The ground-state spin of Fe₁₁ as an 11-site fragment of the face-centred cubic lattice

All 11 sites are Fe³⁺ (s = 5/2). H = Σ J Sᵢ·Sⱼ over 16 bonds (model values, cm⁻¹):
J = 20 on 1–4, 1–6, 2–4, 2–5, 2–6, 2–7, 3–5, 3–7, 4–6, 4–8, 5–7, 5–9, 6–10, 7–11, 8–10, 9–11
Without diagonalizing, which total spin from 1/2 to 55/2 has the least energy E(S)? M is the total Sᶻ.

Bounds are rounded outwards (lower ones down, upper ones up). Differences and the percentage come from the printed bounds.

Lieb–Mattis fails on the loop 1–4–6–1, with its 3 antiferromagnetic bonds. A best collinear state turns 4, 5, 6, 7 down and frustrates 4–6, 5–7, 8–10, 9–11, for an energy −2000 + 2×500 = −1000 and |M| = 15/2. Others tie with it at |M| = 5/2.

S(A) sums the spins on the sites A, and a ⊗ b → c gives the sizes of two spins and of their sum. In a coupled state Sᵢ acts as gᵢS(A) (projection theorem), with g = 1 at first. Joining A to B adds the energy K times the product S(A)·S(B), where K = Σ J gᵢgⱼ over the bonds between them:
  Align S(2,3) to 5: g = 1/2.
  Align S(4,10) to 5: g = 1/2.
  Align S(7,9) to 5: g = 1/2.
  S(7,9) with S₁₁, 5 ⊗ 5/2 → 5/2: product (8.75 − 30 − 8.75)/2 = −15, K = 2×20×(1/2) = 20, energy −300; g scales by (30 − 15)/8.75 = 12/7 and −5/7.
  S₅ with S(7,9,11), 5/2 ⊗ 5/2 → 3: product (12 − 8.75 − 8.75)/2 = −2.75, K = 2×20×(6/7) = 240/7, energy −660/7; g scales by 1/2 and 1/2.
  S(2,3) with S(5,7,9,11), 5 ⊗ 3 → 2: product (6 − 30 − 12)/2 = −18, K = 2×20×(1/2)×(1/2) + 2×20×(3/7)×(1/2) = 130/7, energy −2340/7; g scales by (30 − 18)/6 = 2 and −1.
  S(4,10) with S₈, 5 ⊗ 5/2 → 5/2: product (8.75 − 30 − 8.75)/2 = −15, K = 2×20×(1/2) = 20, energy −300; g scales by (30 − 15)/8.75 = 12/7 and −5/7.
  S₁ with S(2,3,5,7,9,11), 5/2 ⊗ 2 → 9/2: product (24.75 − 8.75 − 6)/2 = 5, K = 0, energy 0; g scales by (8.75 + 5)/24.75 = 5/9 and 4/9.
  S(4,8,10) with S₆, 5/2 ⊗ 5/2 → 2: product (6 − 8.75 − 8.75)/2 = −5.75, K = 2×20×(6/7) = 240/7, energy −1380/7; g scales by 1/2 and 1/2.
  S(1,2,3,5,7,9,11) with S(4,6,8,10), 9/2 ⊗ 2 → 5/2: product (8.75 − 24.75 − 6)/2 = −11, K = 20×(3/7)×(5/9) + 20×(1/2)×(5/9) + 20×(3/7)×(4/9) + 20×(4/9)×(1/2) = 130/7, energy −1430/7.
So min E ≤ −2×300 − 660/7 − 2340/7 − 1380/7 − 1430/7 = −1430, with S = 5/2. A matrix-product state certifies E(7/2) ≤ −1583.9. Any sector with a lower bound above that is out.

Split H − 118M into solvable pieces, whose minima add up to a lower bound. M′ is a piece's own M:
  8 S₄·S₈ − 15M′ is least at 5/2 ⊗ 5/2 → 1: 8×(−7.75) − 15×1 = −77; likewise S₅·S₉, S₆·S₁₀ and S₇·S₁₁
  20 S₈·S₁₀ − 61M′ is least at 5/2 ⊗ 5/2 → 3: 20×(−2.75) − 61×3 = −238; likewise S₉·S₁₁
  2 S₄·S(1,2) − 8M′ is least at 5/2 ⊗ 5 → 7/2: 2×(−11.5) − 8×(7/2) = −51; likewise S₅·S(2,3), S₆·S(1,2) and S₇·S(2,3)
  12 S₄·S(1,8) − 42M′ is least at 5/2 ⊗ 5 → 5/2: 12×(−15) − 42×(5/2) = −285; likewise S₅·S(3,9), S₆·S(1,10) and S₇·S(3,11)
  2 S(1,4,6)² − 10M′ is least at spin 3/2: 2×3.75 − 10×(3/2) = −7.5; likewise S(3,5,7)²
  8 S(2,4,6)² − 35M′ is least at spin 3/2: 8×3.75 − 35×(3/2) = −22.5; likewise S(2,5,7)²
  2 S(1,2)·S(4,6) − 8M′ is least at 5 ⊗ 5 → 3: 2×(−24) − 8×3 = −72; likewise S(2,3)·S(5,7)
Bonds in several pieces get their full J: 12 + 4 + 2×2 = 20 on 1–4; 16 + 2×2 = 20 on 2–4; 16 + 4 = 20 on 4–6; 12 + 8 = 20 on 4–8 (and bonds equivalent by symmetry). The pieces' fields total 2×42 + 10 + 3×8 = 118 on 1, 3; 2×35 + 6×8 = 118 on 2; 42 + 35 + 15 + 10 + 2×8 = 118 on 4, 5, 6, 7; 61 + 42 + 15 = 118 on 8, 9, 10, 11. Subtract the squares' s(s+1) terms, 525. The sum is −4×77 − 2×238 − 4×51 − 4×285 − 2×7.5 − 2×22.5 − 2×72 − 525 = −2857, so at M = S, E(S) ≥ −2857 + 118S. That reaches −1583.9 at S ≈ 10.79, and excludes S ≥ 23/2.

A moment bound minimizes ⟨H⟩ requiring only ⟨O†O⟩ ≥ 0 for spin polynomials O of a given degree (at degree 3, scalars and vectors on connected sites), and that S² acts as S(S+1) in the moments used. Optimality adds two facts about a sector's lowest state: ⟨[H, Sᵢ·Sⱼ×Sₖ]⟩ = 0, and ⟨[O, [H, O]]⟩ ≥ 0 for O = Σ c Sᵢ·Sⱼ. Certified bounds on E(S) (costs are for S = 7/2), with a dash where one wasn't run:
S | multiplets | degree 1 (15 moments, <0.1 s) ≥ | degree 2 (298, 0.2 s) ≥ | + optimality (298, 0.2 s) ≥ | + degree 3 (1032, 1 s) ≥ | trial ≤
1/2 | 727,650 | −1852.7 | −1568.7 | – | – | –
3/2 | 1,394,855 | −1881.5 | −1589.8 | −1587.9 | −1579.2 | −1577.7
5/2 | 1,949,156 | −1896.9 | −1600.3 | −1598.2 | −1588.4 | −1580.6
7/2 | 2,352,680 | −1900.4 | −1599.9 | −1597.3 | −1585.3 | −1583.9
9/2 | 2,586,220 | −1892.2 | −1588.4 | −1585.1 | −1570.1 | −1562.5
11/2 | 2,650,165 | −1872.5 | −1565.6 | – | – | –
13/2 | 2,562,406 | −1841.1 | −1530.9 | – | – | –
15/2 | 2,353,890 | −1798.1 | −1482.6 | – | – | –
17/2 | 2,062,830 | −1743.4 | −1417.2 | – | – | –
19/2 | 1,728,705 | −1677.0 | −1338.4 | – | – | –
21/2 | 1,387,100 | −1598.9 | −1247.8 | – | – | –
The spins not listed are already excluded.

Degree 1 removes none; degree 2 removes S = 1/2 and 11/2 to 21/2; optimality removes none; degree 3 removes S = 3/2 and 9/2. E(7/2) is enclosed to 1.4 cm⁻¹ (0.088% of 1583.9). The bounds don't decide between S = 5/2 and 7/2. The trial energy for S = 5/2 is 3.3 cm⁻¹ above that for 7/2, and E(5/2) is enclosed to 7.8.

Uncertified mean ⟨Sᶻᵢ⟩ at M = S = 7/2 in the last relaxation (trial state in brackets): 2.11 (2.12) on {1,3}, 2.01 (2.02) on {2}, −1.24 (−1.25) on {4,5,6,7}, 0.56 (0.56) on {8,9,10,11}. Over all sites they add up to M, apart from rounding.